Carrying a lower bound's operators from one geometry to the next: 3 electrons in 3 orbitals of CaBe⁺ at 6.25 Å

CaBe⁺, with its nuclei 6.25 Å apart along z. We keep 3 electrons in 3 localized ROHF/def2-SVP orbitals of the doublet, and freeze the other 20. Filled in the mean field: 1 = s(Be). Half filled: 2 = s(Ca). Empty: 3 = p(Be).

Let a_p and b_p remove an up and a down electron from orbital p, and E_pq = a_p†a_q + b_p†b_q. Then H = Σ h_pq E_pq + ½ Σ (pq|rs) (E_pq E_rs − δ_qr E_ps) is defined by these rounded integrals, with h_pq = h_qp and (pq|rs) = (qp|rs) = (rs|pq). Any others are set to zero. That can drop small repulsion integrals, apart from their mean field, which we add to h. With that and the rounding, this H is only a model of the active space. Energies are in millihartree.
h11 = −815, h22 = −583, h33 = −684, h12 = 3, h13 = 16, h23 = 4
(11|11) = 337, (11|22) = 86, (11|33) = 338, (22|22) = 235, (22|33) = 86, (33|33) = 367
(13|13) = 72
(11|12) = −6, (11|13) = −5, (11|23) = −2, (22|12) = 3, (22|13) = −11, (22|23) = 3, (33|12) = −6, (33|13) = 7, (33|23) = −3
(13|23) = −2

E₀ is the lowest energy of this finite-basis H for 3 electrons with total spin 1/2. ⟨H⟩ is linear in the moments γ_pq = ⟨E_pq⟩ and Γ(pq|rs) = ⟨E_pq E_rs⟩ − δ_qr γ_ps, the spin-free one- and two-electron reduced density matrices (RDMs). As H is real, we can take the state to be real, with γ_pq = γ_qp and Γ(pq|rs) = Γ(rs|pq) = Γ(qp|sr). Minimizing ⟨H⟩ over all values of the moments that meet a chosen set of necessary conditions is a semidefinite program, and gives a lower bound (the variational 2-RDM method, or bootstrap).

Our operators are the excitations E_pq, the triplet excitations M_pq = √6 b_p†a_q, the singlet pairs S_pq = b_q a_p + b_p a_q, the triplet pairs T_pq = √6 a_q a_p, the hole pairs S† and T†, and c_p = √2 a_p and c†. The square roots only clear fractions. Averaging a state over all directions of its spin leaves γ and Γ unchanged, so we always do so, for trial states too. Then γ and Γ determine the averages of our operators' products. Normal ordering gives
⟨E_pq†E_rs⟩ = δ_pr γ_qs + Γ(qp|rs)
⟨M_pq†M_rs⟩ = 3δ_pr γ_qs − Γ(qp|rs) − 2Γ(qs|rp)
⟨S_pq†S_rs⟩ = Γ(pr|qs) + Γ(ps|qr)
For holes, add 2δ_pq w_rs + 2δ_rs w_pq − δ_ps w_rq − δ_rq w_ps to each Γ(pq|rs), where w = δ − γ.

The N-representability conditions that we impose are:
- Sum rules, two for the number of electrons and one for the total spin: Σ γ_pp = 3, Σ_r Γ(pq|rr) = 2γ_pq and Σ Γ(pq|qp) = 0.
- Box bounds: 0 ≤ γ_pp ≤ 2, 0 ≤ Γ(pp|qq) ≤ 4, and any other γ is within ±1 and Γ within ±2.
- ⟨A†A⟩ ≥ 0 for each single operator A above.
- The square O†O has ⟨O†O⟩ ≥ 0 for every real combination O of the operators in a chosen basis, so that their moment matrix ⟨A†B⟩ is positive semidefinite. It has a block for each type of operator, and the constant 1 counts as type E. Complete blocks give the P (S, T), Q (S†, T†) and G (E, M) conditions.

This H is small enough to diagonalize, so we do that first. To make a trial state, we take the main kets of the exact lowest state, and optimize and round their amplitudes. This trial state, which we don't normalize, gives an upper bound. In its kets, pq creates the singlet pair a_p†b_q† + a_q†b_p†, pp creates a_p†b_p†, and a lone p creates a_p†.
ψ = 50|11 2⟩ − 12|33 2⟩
Its energy is U ≈ −1720.775, and its correlation energy, counted from its first ket, is 16.8. The orbitals hold 1.89, 1.00 and 0.11 electrons. By the gap we mean U minus the lower bound, and by a gain or loss a rise or fall of the lower bound. We also solve with complete blocks beforehand, and use that bound and E₀ to judge our progress and decide when to stop.

We start with the operators that come nearest to annihilating ψ, those whose ⟨A†A⟩ in ψ is under 0.1 times its average over all states with this number and spin:
Block E: E12, E23
Block M: M11, M12, M23, M33
Block S: S13, S22
Block S†: S13†, S22†
Block T: T13
Block T†: T13†
The bound is then −1992.0.

At each step we look for single operators or small groups that would rule out the current minimizer, and shortlist them, mainly by cheap estimates that use ψ. We try each candidate by solving again, and keep the one that raises the bound most per operator. Those that we show or work through are picked afterwards: the winner, and a sample that favours large gains and violations. Choices are made before rounding, and ties or very near ties are broken arbitrarily. Gains, losses and computed bounds follow from the rounded gaps, so a very small gain or loss shows as zero. Moments, matrix entries, weights and other diagnostics are each rounded from unrounded values, so they can disagree in the last digits, or show as zero when small. Numbers are computed in floating point unless they are called proved. Proved bounds are rounded outwards, and the windows between them come from the printed numbers, as do percentages. By the minimizer we mean the optimal moments, taken near their analytic centre if they aren't unique.

In tables, O combines the new operators, and perhaps some already in the basis, so that its square has a negative average at the minimizer.

Steps 1 to 7, showing only what we keep:
step | gap | add | O | ⟨O†O⟩ | in ψ | gain
1 | 271.2 | M13 | M13 − M33 | −12 | 0.3 | 136.0
2 | 135.2 | M31 | M13 − 0.6 M31 | −5.0 | 0.74 | 104.0
3 | 31.2 | S33 | S13 + S33 | −2.9 | 0.22 | 16.4
4 | 14.83 | S11 | S33 + 0.4 S11 | −0.64 | 0.10 | 6.15
5 | 8.68 | S12† | S22† + 0.8 S12† | −0.94 | 0.035 | 4.68
6 | 4.00 | S23 | S22 + 0.8 S23 | −0.62 | 0.035 | 2.11
7 | 1.886 | S11†, S33† | S11† + 0.2 S33† | −0.22 | 0.006 | 1.729

With 8 operators added, the gap is 0.157. We stop here, and accept this gap against the 0.118 that complete blocks would leave. We try removing each operator in turn, and drop E12, E23, M33, S13†, T13 and T13†, which add little. The gap is then 0.158.

The dual solution is a certificate: it writes ⟨H⟩ as the bound plus nonnegative terms, such as weighted squares. A term's slack is its value in ψ, so the slacks add up to the gap and show where the bound, or ψ, falls short. In a tight certificate, an operator's square can therefore have a large weight only if the operator nearly annihilates ψ. A certificate's split into squares isn't unique, so squares that we quote in different places can come from different splits.

The sum-of-squares certificate for the conditions that we chose, rounded to rational numbers and verified in exact arithmetic, proves E₀ ≥ −1720.933. These are some of its main squares:
weight | operator | slack
81 | S13 + 0.11 S33 − 0.03 S23 + … | 0.060
44 | S11† + 0.24 S33† − 0.08 S12† | 0.017
20 | S33 + 0.23 S11 + … | 0.003
8.0 | M13 − 0.24 M31 − 0.08 M23 + … | 0.009
Since S13 takes an electron from the nearly empty p(Be), it nearly annihilates ψ, and its square averages to about 0 there.
To see why S11† and S33† go together, note that S11†|33 2⟩ = S33†|11 2⟩. These kets have amplitudes −12 and 50 in ψ, so they cancel in S11† + 0.24 S33†. Its square averages to 0 in ψ, against 0.22 for S11† alone.
Note that S33|33 2⟩ = S11|11 2⟩. These kets have amplitudes −12 and 50 in ψ, so they cancel in S33 + 0.24 S11. Its square averages to 0 in ψ, against 0.22 for S33 alone.

With the trial state, we have proved −1720.933 ≤ E₀ ≤ −1720.774, a window of 0.159, or 0.95% of ψ's correlation energy. Our earlier diagonalization gave E₀ ≈ −1720.886, so the lower bound is off by 0.047 and the upper by 0.112.

The next geometry: 3 electrons in 3 orbitals of CaBe⁺ at 5.15 Å. We number each geometry's orbitals to match the last as well as we can, by their names, integrals and mean-field density, and carry each operator over by those numbers. H now has these integrals:
h11 = −853, h22 = −616, h33 = −719, h12 = 6, h13 = 24, h23 = 10
(11|11) = 335, (11|22) = 106, (11|33) = 337, (22|22) = 234, (22|33) = 103, (33|33) = 372
(12|12) = 2, (13|13) = 71
(11|12) = −15, (11|13) = −10, (11|23) = −7, (22|12) = 9, (22|13) = −14, (22|23) = 7, (33|12) = −16, (33|13) = 8, (33|23) = −9
(12|13) = −4, (13|23) = −5

As before, we first diagonalize H, solve with complete blocks, and make a trial state:
ψ = 50|11 2⟩ − 11|33 2⟩ − |33 1⟩
Its energy is U ≈ −1793.087, and its correlation energy, counted from its first ket, is 16.1. The orbitals hold 1.91, 1.00 and 0.09 electrons.

With the same 14 operators, the bound is −1794.800 and the gap is 1.713. This is what removing some of them would lose, for the last H and for this one:
operator | loss before | loss now
M12 | 0.061 | 0.987
M13 | 12.02 | 8.50
S13 | 72.3 | 88.9
S22 | 0.731 | 3.31
S23 | 24.22 | 65.5
S33 | 76.1 | 92.2
S11† | 1.829 | 2.86
S22† | 1.635 | 13.40
S33† | 1.793 | 2.70

If a square averages to −v at the minimizer, forcing it up to zero should raise the bound by about kv²/2, where k is its stiffness. A new operator often gains more than that, since it allows other squares too. One extra solve gives the stiffness of every square: 1/k = gᵀ(∇²Φ)⁻¹g, where g is the gradient of that average with respect to the independent moments, and Φ = −μ Σ log det is the interior-point solver's barrier, summed over the blocks and scalar inequalities, at the central path's point with μ = gap/200. These estimates can be a poor guide, so we leave them out at steps where box bounds account for much of the gap, and out of a step's table, or its set of worked examples, if that has an estimate far above the gap.

Step 1. The gap is 1.713. We try 12 candidates, and show 9.
Terms with most slack, taking at most one from each block: the square of M13 − 0.45 M11 − 0.42 M23 − 0.29 M31 + … with weight 14 has 0.86; the square of S22 + 0.68 S13 + 0.32 S23 + 0.28 S33 + … with weight 24 has 0.44.
(a) The minimizer has Γ(12|13) = 0.23 (0.00 in ψ; coefficient −8 in ⟨H⟩, counting every term with this moment). For A = S11†, B = S23† and C = S33†,
⟨A†A⟩ = 4 − 4γ11 + 2Γ(11|11) = 0.20
⟨A†B⟩ = 2Γ(12|13) = 0.46, ⟨B†B⟩ = 2 − γ22 − γ33 + Γ(22|33) + Γ(23|32) = 1.00
⟨A†C⟩ = 2Γ(13|13) = −0.87, ⟨B†C⟩ = −2γ23 + 2Γ(23|33) = −0.08, ⟨C†C⟩ = 4 − 4γ33 + 2Γ(33|33) = 3.77
So O = A − 0.4B + 0.2C has ⟨O†O⟩ = −0.19, against 0.15 in ψ.
Adding S23† would give the enlarged matrix the lowest eigenvalue −0.16, whose eigenvector's square has stiffness 0.39, which suggests a gain of 0.005. It gains 0.983.
(b) The minimizer has Γ(11|23) = 0.04 (0.00 in ψ; coefficient −14 in ⟨H⟩) and Γ(12|21) = −0.99 (−0.95 in ψ; coefficient 2 in ⟨H⟩). For A = S12† and B = S13†,
⟨A†A⟩ = 2 − γ11 − γ22 + Γ(11|22) + Γ(12|21) = 0.01
⟨A†B⟩ = −γ23 + Γ(11|23) + Γ(12|31) = 0.055, ⟨B†B⟩ = 2 − γ11 − γ33 + Γ(11|33) + Γ(13|31) = 0.01
So O = A − B has ⟨O†O⟩ = −0.090, against 0.047 in ψ.
Adding S13† would give eigenvalue −0.058 and stiffness 530, so we expect 0.89. It gains 1.015.
(c) The minimizer has Γ(23|33) = −0.058 (0.00 in ψ; coefficient −18 in ⟨H⟩), γ33 = 0.110, Γ(22|33) = 0.11, Γ(23|32) = 0.01 and Γ(33|33) = 0.102. For O = M33 − 0.8 M23,
⟨O†O⟩ = [3γ33 − 3Γ(33|33)] + 0.64[3γ33 − 2Γ(22|33) − Γ(23|32)] + 4.8Γ(23|33) = 0.024 + 0.064 − 0.278 = −0.190, against 0.090 in ψ.
Adding M33 would give eigenvalue −0.14 and stiffness 87, so we expect 0.85. It gains 0.915.
Gains from other candidates: E12, E13 and E31 → 0.395; E12 and E31 → 0.051; M21 → 0.000; M32 → 0.000; S12 → 0.186; T12† and T13† → 0.061.
We keep S13†, which puts a singlet pair into s(Be) and p(Be). Since S13† puts an electron into the nearly full s(Be), it nearly annihilates ψ, and its square averages to about 0 there. The new certificate has S13† in the square of S13† + 0.25 S11† + 0.23 S22† − 0.2 S12† + …, with weight 61.

With 1 operator added, the gap is 0.698. We stop here, and accept this gap against the 0.295 that complete blocks would leave. We try removing each operator in turn, but drop none.

The sum-of-squares certificate for the conditions that we chose, rounded to rational numbers and verified in exact arithmetic, proves E₀ ≥ −1793.786. These are some of its main squares:
weight | operator | slack
58 | S13† + 0.26 S11† − 0.26 S12† + 0.09 S33† | 0.34
23 | M13 + 0.52 M11 − 0.23 M31 − 0.22 M12 + … | 0.19
20 | S33 + 0.23 S11 + 0.1 S22 | 0.04
17 | S11† + 0.23 S33† − 0.04 S12† | 0.01
Note that M13|33 2⟩ = −M31|11 2⟩. These kets have amplitudes −11 and 50 in ψ, so they cancel in M13 − 0.22 M31. Its square averages to 0.0011 in ψ, against 0.28 for M13 alone.

With the trial state, we have proved −1793.786 ≤ E₀ ≤ −1793.086, a window of 0.700, or 4.3% of ψ's correlation energy. Our earlier diagonalization gave E₀ ≈ −1793.366, so the lower bound is off by 0.420 and the upper by 0.280.

The next geometry: 3 electrons in 3 orbitals of CaBe⁺ at 4.30 Å. H now has these integrals:
h11 = −899, h22 = −646, h33 = −751, h12 = 8, h13 = 37, h23 = 21
(11|11) = 332, (11|22) = 128, (11|33) = 336, (22|22) = 231, (22|33) = 121, (33|33) = 377
(12|12) = 7, (13|13) = 69, (23|23) = 4
(11|12) = −23, (11|13) = −19, (11|23) = −14, (22|12) = 14, (22|13) = −16, (22|23) = 12, (33|12) = −27, (33|13) = 6, (33|23) = −20
(12|13) = −7, (12|23) = 4, (13|23) = −10

As before, we first diagonalize H, solve with complete blocks, and make a trial state:
ψ = 100|11 2⟩ − 21|33 2⟩ − 4|12 3⟩ − 4|33 1⟩ − 3|22 3⟩
Its energy is U ≈ −1878.244, and its correlation energy, counted from its first ket, is 15.2. The orbitals hold 1.91, 1.00 and 0.09 electrons.

With the same 15 operators, the bound is −1897.21 and the gap is 18.97. This is what removing some of them would lose, for the last H and for this one:
operator | loss before | loss now
M11 | 0.197 | 0.45
M13 | 0.733 | 0.86
S13 | 14.88 | 20.7
S23 | 65.1 | 131.8
S33 | 10.67 | 15.3
S11† | 2.055 | 2.62
S12† | 28.28 | 67.2
S22† | 13.43 | 41.9

Step 1. The gap is 18.97. We try 21 candidates, and show 10.
Slack in each block or other part of the certificate, leaving out any that rounds to zero: box bounds 17.3, M 0.6, S 0.4, S† 0.7.
(a) The minimizer has Γ(12|23) = −2 (−0.08 in ψ; coefficient 8 in ⟨H⟩), γ22 = 1.00, γ33 = 0.09, Γ(11|33) = 0.01, Γ(13|22) = 0.02, Γ(13|31) = −0.01 and Γ(22|22) = 0.01. For O = M13 − 0.7 M22,
⟨O†O⟩ = [3γ33 − 2Γ(11|33) − Γ(13|31)] + 0.49[3γ22 − 3Γ(22|22)] + 1.4[2Γ(12|23) + Γ(13|22)] = 0.26 + 1.46 − 5.57 = −3.85, against 1.5 in ψ.
Adding M22 would constrain Γ(12|23), whose box-bound term has slack 15.3. It gains 16.21.
(b) The minimizer has Γ(12|23) = −2 (−0.08 in ψ; coefficient 8 in ⟨H⟩). For A = S12† and B = S23†,
⟨A†A⟩ = 2 − γ11 − γ22 + Γ(11|22) + Γ(12|21) = 0.06
⟨A†B⟩ = −γ13 + Γ(12|23) + Γ(13|22) = −2.00, ⟨B†B⟩ = 2 − γ22 − γ33 + Γ(22|33) + Γ(23|32) = 0.95
So O = A + 0.8B has ⟨O†O⟩ = −2.5, against 0.53 in ψ.
Adding S23† would constrain Γ(12|23) and γ12, whose box-bound terms have slack 15.3 + 2.0 = 17.3. It gains 17.17.
(c) The minimizer has Γ(12|22) = 0.99 (0.00 in ψ; coefficient 28 in ⟨H⟩), Γ(11|22) = 1.90 and Γ(12|21) = −0.93. For O = S22 − 0.8 S12,
⟨O†O⟩ = 2Γ(22|22) + 0.64[Γ(11|22) + Γ(12|21)] − 3.2Γ(12|22) = 0.02 + 0.62 − 3.17 = −2.53, against 0.61 in ψ.
Adding S12 would constrain Γ(12|23), whose box-bound term has slack 15.3. It gains 16.45.
Gains from other candidates: the constant and E12 → 1.44; E11 and E12 → 1.44; E12 and E32 → 13.58; E21 and E22 → 1.00; M21 → 12.24; M32 → 12.14; T12 and T23 → 10.16.
We keep S23†, which puts a singlet pair into s(Ca) and p(Be). The new certificate has S23† in the square of S11† − 0.88 S12† − 0.26 S22† − 0.24 S23† + …, with weight 19, and its cross terms with S23† supply all of the coefficient 8 of Γ(12|23) in ⟨H⟩.

Step 2. The gap is 1.802. We try 6 candidates, and show 4.
Slack by part: M 0.51, S 0.31, S† 0.98.
Terms with most slack: the square of S11† − 0.76 S12† − 0.42 S13† + 0.25 S33† + … with weight 18 has 0.84; the square of M11 − 0.58 M13 − 0.56 M12 + 0.16 M23 + … with weight 17 has 0.51; the square of S33 + 0.78 S13 − 0.42 S23 + 0.2 S11 + … with weight 25 has 0.27.
(a) The minimizer has Γ(12|23) = −0.30 (−0.08 in ψ; coefficient 8 in ⟨H⟩), Γ(23|32) = −0.092 (−0.04 in ψ; coefficient 4 in ⟨H⟩), Γ(11|22) = 1.90, Γ(12|21) = −0.89, Γ(13|22) = 0.02 and Γ(22|33) = 0.098. For O = S23 + 0.3 S12,
⟨O†O⟩ = [Γ(22|33) + Γ(23|32)] + 0.09[Γ(11|22) + Γ(12|21)] + 0.6[Γ(12|23) + Γ(13|22)] = 0.006 + 0.091 − 0.168 = −0.071, against 0.10 in ψ.
Adding S12 would give eigenvalue −0.090 and stiffness 160, so we expect 0.65. It gains 0.791.
(b) The minimizer has Γ(13|23) = 0.08 (0.04 in ψ; coefficient −20 in ⟨H⟩) and Γ(13|13) = −0.410 (−0.400 in ψ; coefficient 69 in ⟨H⟩). For A = M13, B = M31, C = M23 and D = M32,
⟨A†A⟩ = 3γ33 − 2Γ(11|33) − Γ(13|31) = 0.2841
⟨A†B⟩ = −3Γ(13|13) = 1.230, ⟨B†B⟩ = 3γ11 − 2Γ(11|33) − Γ(13|31) = 5.69
⟨A†C⟩ = −2Γ(12|33) − Γ(13|32) = −0.027, ⟨B†C⟩ = −3Γ(13|23) = −0.25, ⟨C†C⟩ = 3γ33 − 2Γ(22|33) − Γ(23|32) = 0.19
⟨A†D⟩ = −3Γ(13|23) = −0.252, ⟨B†D⟩ = 3γ12 − 2Γ(12|33) − Γ(13|32) = 0.02, ⟨C†D⟩ = −3Γ(23|23) = 0.00, ⟨D†D⟩ = 3γ22 − 2Γ(22|33) − Γ(23|32) = 2.89
So O = A − 0.22B − 0.1C + 0.1D has ⟨O†O⟩ = −0.0078, against 0.020 in ψ.
Adding M32 would give eigenvalue −0.011 and stiffness 830, so we expect 0.050. It gains 0.100.
(c) The minimizer has γ11 = 1.90, γ13 = 0.02 and γ33 = 0.099. For O = E23 + 0.3 E21,
⟨O†O⟩ = [γ33 + Γ(23|32)] + 0.09[γ11 + Γ(12|21)] + 0.6[γ13 + Γ(12|23)] = 0.007 + 0.091 − 0.168 = −0.070, against 0.10 in ψ.
Adding E21 and E23 would give eigenvalue −0.063 and stiffness 100, so we expect 0.20. They gain 0.129.
Gains from other candidates: M22 → 0.459.
We keep S12, which takes a singlet pair from s(Be) and s(Ca). The new certificate has S12 in the square of S33 − 0.56 S23 + 0.46 S13 − 0.16 S12 + …, with weight 19, and its cross terms with S12 supply −12 of the coefficient −20 of Γ(13|23) in ⟨H⟩.

Step 3. The gap is 1.011. We try 9 candidates.
Slack by part: M 0.24, S 0.25, S† 0.52.
As a check, we then solve for each operator not yet in block M, with these gains: M21 → 0.021; M22 → 0.495; M32 → 0.015; M33 → 0.057.
The best of these is also the best of our candidates. We keep M22, which flips the spin in s(Ca). The new certificate has M22 in the square of M13 + 0.21 M11 − 0.2 M31 − 0.07 M22 + …, with weight 24, and its cross terms with M22 supply 5.2 of the coefficient 8 of Γ(12|23) in ⟨H⟩.

With 3 operators added, the gap is 0.516. We stop here, and accept this gap against the 0.136 that complete blocks would leave. We try removing each operator in turn, but drop none.

The sum-of-squares certificate for the conditions that we chose, rounded to rational numbers and verified in exact arithmetic, proves E₀ ≥ −1878.760. These are some of its main squares:
weight | operator | slack
76 | S13 + 0.14 S33 − 0.14 S23 + 0.11 S22 + … | 0.01
24 | M13 − 0.21 M31 + 0.19 M11 − 0.07 M22 + … | 0.29
23 | S33 + 0.22 S11 − 0.19 S23 − 0.13 S12 | 0.06
22 | S11† − 0.27 S12† + 0.24 S13† + 0.22 S33† + … | 0.05
Note that M13|33 2⟩ = −M31|11 2⟩. These kets have amplitudes −21 and 100 in ψ, so they cancel in M13 − 0.21 M31. Its square averages to 0.012 in ψ, against 0.26 for M13 alone.

With the trial state, we have proved −1878.760 ≤ E₀ ≤ −1878.243, a window of 0.517, or 3.4% of ψ's correlation energy. Our earlier diagonalization gave E₀ ≈ −1878.275, so the lower bound is off by 0.485 and the upper by 0.032.

The next geometry: 3 electrons in 3 orbitals of CaBe⁺ at 3.60 Å. The orbitals are now 1 = σ(Ca–Be), 2 = s(Ca), 3 = p(Be). H now has these integrals:
h11 = −958, h22 = −672, h33 = −784, h12 = 8, h13 = 51, h23 = 35
(11|11) = 335, (11|22) = 151, (11|33) = 332, (22|22) = 227, (22|33) = 139, (33|33) = 378
(12|12) = 11, (13|13) = 65, (23|23) = 11
(11|12) = −24, (11|13) = −32, (11|23) = −23, (22|12) = 16, (22|13) = −15, (22|23) = 16, (33|12) = −34, (33|13) = 2, (33|23) = −36
(12|13) = −10, (12|23) = 9, (13|23) = −14

As before, we first diagonalize H, solve with complete blocks, and make a trial state:
ψ = 100|11 2⟩ − 19|33 2⟩ − 7|12 3⟩ − 5|33 1⟩ − 4|22 3⟩ − 2|11 3⟩
Its energy is U ≈ −1976.192, and its correlation energy, counted from its first ket, is 14.2. The orbitals hold 1.92, 1.00 and 0.08 electrons.

With the same 18 operators, the bound is −1977.118 and the gap is 0.926. This is what removing some of them would lose, for the last H and for this one:
operator | loss before | loss now
M11 | 0.106 | 0.235
M12 | 0.114 | 0.293
M22 | 0.495 | 0.555
S13 | 18.90 | 17.09
S23 | 13.92 | 29.3
S33 | 17.73 | 24.72
S22† | 8.91 | 9.80

We add nothing here, and accept this gap against the 0.268 that complete blocks would leave. We try removing each operator in turn, and drop M23, which adds little. The gap is then 0.942.

The sum-of-squares certificate for the conditions that we chose, rounded to rational numbers and verified in exact arithmetic, proves E₀ ≥ −1977.135. These are some of its main squares:
weight | operator | slack
71 | S13 − 0.19 S23 + 0.16 S33 + 0.14 S22 + … | 0.01
28 | M13 − 0.19 M31 − 0.1 M22 + … | 0.46
23 | S33 − 0.4 S23 − 0.2 S12 + 0.2 S11 | 0.19
19 | S11† − 0.51 S12† + 0.21 S33† − 0.18 S23† | 0.14
Note that M13|33 2⟩ = −M31|11 2⟩. These kets have amplitudes −19 and 100 in ψ, so they cancel in M13 − 0.19 M31. Its square averages to 0.026 in ψ, against 0.23 for M13 alone.

With the trial state, we have proved −1977.135 ≤ E₀ ≤ −1976.191, a window of 0.944, or 6.6% of ψ's correlation energy. Our earlier diagonalization gave E₀ ≈ −1976.222, so the lower bound is off by 0.913 and the upper by 0.031.

Here is a summary, with the gap that each H has if we give it the final basis, or complete blocks:
distance in Å | gap at first | added | dropped | kept | gap then | with the final basis | with complete blocks
6.25 | 271.2 | 8 | 6 | 14 | 0.158 | 0.128 | 0.118
5.15 | 1.713 | 1 | 0 | 15 | 0.698 | 0.376 | 0.295
4.3 | 18.97 | 3 | 0 | 18 | 0.516 | 0.527 | 0.136
3.6 | 0.926 | 0 | 1 | 17 | 0.942 | 0.942 | 0.268